Certified correlations of the spin-½ Ising two-leg ladder with a field along z

Each cell n ∈ ℤ has spins aₙ and bₙ of length ½ (ħ = 1), and

H = Σₙ [−aˣₙaˣₙ₊₁ − bˣₙbˣₙ₊₁ + 1.5 aˣₙbˣₙ − aᶻₙ − bᶻₙ].

Bound the mean of O = aʸₙbʸₙ, averaged over n, in every ground state, and then other correlations.

Bounds are rounded outwards (lower ones down, upper ones up). Widths come from the printed bounds.

The spectrum of O runs from −0.25 to 0.25. A matrix-product state of bond dimension χ = 48 has energy at most U = −1.1777 per cell. A ground state of H is a trial state for H + tΣₙO, so if that operator's energy is at least L(t), then t⟨O⟩ ≥ L(t) − U.

For t = 1, that operator is the sum of the translates of

K = −aˣ₁aˣ₂ − bˣ₁bˣ₂ + 0.75 aˣ₁bˣ₁ + 0.75 aˣ₂bˣ₂ − 0.5 aᶻ₁ − 0.5 aᶻ₂ − 0.5 bᶻ₁ − 0.5 bᶻ₂ + 0.5 aʸ₁bʸ₁ + 0.5 aʸ₂bʸ₂.

The sectors of K begin at −1.201 for even parity under Π(−1)^(s − m) and −1.152 for odd. So ⟨O⟩ ≥ (−1.201 + 1.1777)/1 ≥ −0.024.

For t = −1, take

K = −0.5 aˣ₁aˣ₂ − 0.5 aˣ₂aˣ₃ − bˣ₁bˣ₂ + 0.1 aˣ₁bˣ₁ + 1.4 aˣ₂bˣ₂ − 0.2 aᶻ₁ − 0.8 aᶻ₂ − 0.3 bᶻ₁ − 0.7 bᶻ₂ − 0.4 aʸ₁bʸ₁ − 0.6 aʸ₂bʸ₂.

The sectors of K begin at −1.2921 for even parity and −1.2921 for odd. So ⟨O⟩ ≤ (−1.293 + 1.1777)/(−1) ≤ 0.116.

Averaged over translations, any state's density matrix on the consecutive sites a₁, b₁, a₂, b₂, a₃, b₃, a₄, b₄ (written a₁…b₄) has equal marginals on its first and last six spins. Minimizing the energy over all such matrices, at round values of t picked with hindsight from the optimization below, gives:

t | L(t) | ⟨O⟩
−1 | −1.269 | ≤ 0.092
−0.5 | −1.222 | ≤ 0.089
−0.2 | −1.1997 | ≤ 0.110
0.2 | −1.1801 | ≥ −0.012
0.5 | −1.173 | ≥ 0.009
1 | −1.175 | ≥ 0.002

With t optimized for each side, and shown rounded, the interval closes as follows. Each row rests on separate certificates, which are not printed. Widths are fractions of the operator's spectral range.

best cluster tried of each length, by L(0) | L(0) | best t (lower, upper) | ⟨O⟩ | width | time
a₁…b₂ | −1.232 | 1.26, −1.6 | −0.021 to 0.134 | 31% | 0.03 s
a₁…a₃ | −1.208 | 1.05, −1.0 | −0.006 to 0.106 | 22% | 0.05 s
a₁…b₃ | −1.199 | 0.773, −0.87 | 0.0009 to 0.102 | 20% | 0.09 s
a₁…a₄ | −1.191 | 0.70, −0.64 | 0.006 to 0.089 | 17% | 0.3 s
a₁…b₄ | −1.189 | 0.55, −0.59 | 0.010 to 0.087 | 15% | 2 s

Without any U, a₁…b₄ allows −0.25 to 0.25; with U = −1.16 (χ = 1), −0.015 to 0.109; with U = −1.1735 (χ = 2), 0.003 to 0.094.

The same method bounds other means. The last two columns, from the density matrix that gives L(0) and from the trial state, are uncertified.

operator | spectral range | proved on a₁…b₄ | width | at L(0) | trial state
aˣₙaˣₙ₊₁ | 0.5 | 0.088 to 0.184 | 19% | 0.138 | 0.143
aˣₙbˣₙ | 0.5 | −0.183 to −0.107 | 15% | −0.148 | −0.154
aᶻₙ | 1 | 0.265 to 0.415 | 15% | 0.346 | 0.330
aᶻₙbᶻₙ | 0.5 | 0.095 to 0.197 | 20% | 0.149 | 0.134
aʸₙbʸₙ | 0.5 | 0.010 to 0.087 | 15% | 0.049 | 0.040
bˣₙaˣₙ₊₁ | 0.5 | −0.173 to −0.078 | 19% | −0.130 | −0.136
bᶻₙaᶻₙ₊₁ | 0.5 | 0.079 to 0.174 | 19% | 0.128 | 0.115
bʸₙaʸₙ₊₁ | 0.5 | −0.020 to 0.043 | 13% | 0.011 | 0.006
aᶻₙaᶻₙ₊₁ | 0.5 | 0.083 to 0.186 | 21% | 0.138 | 0.123

The sign of ⟨bʸₙaʸₙ₊₁⟩ stays open.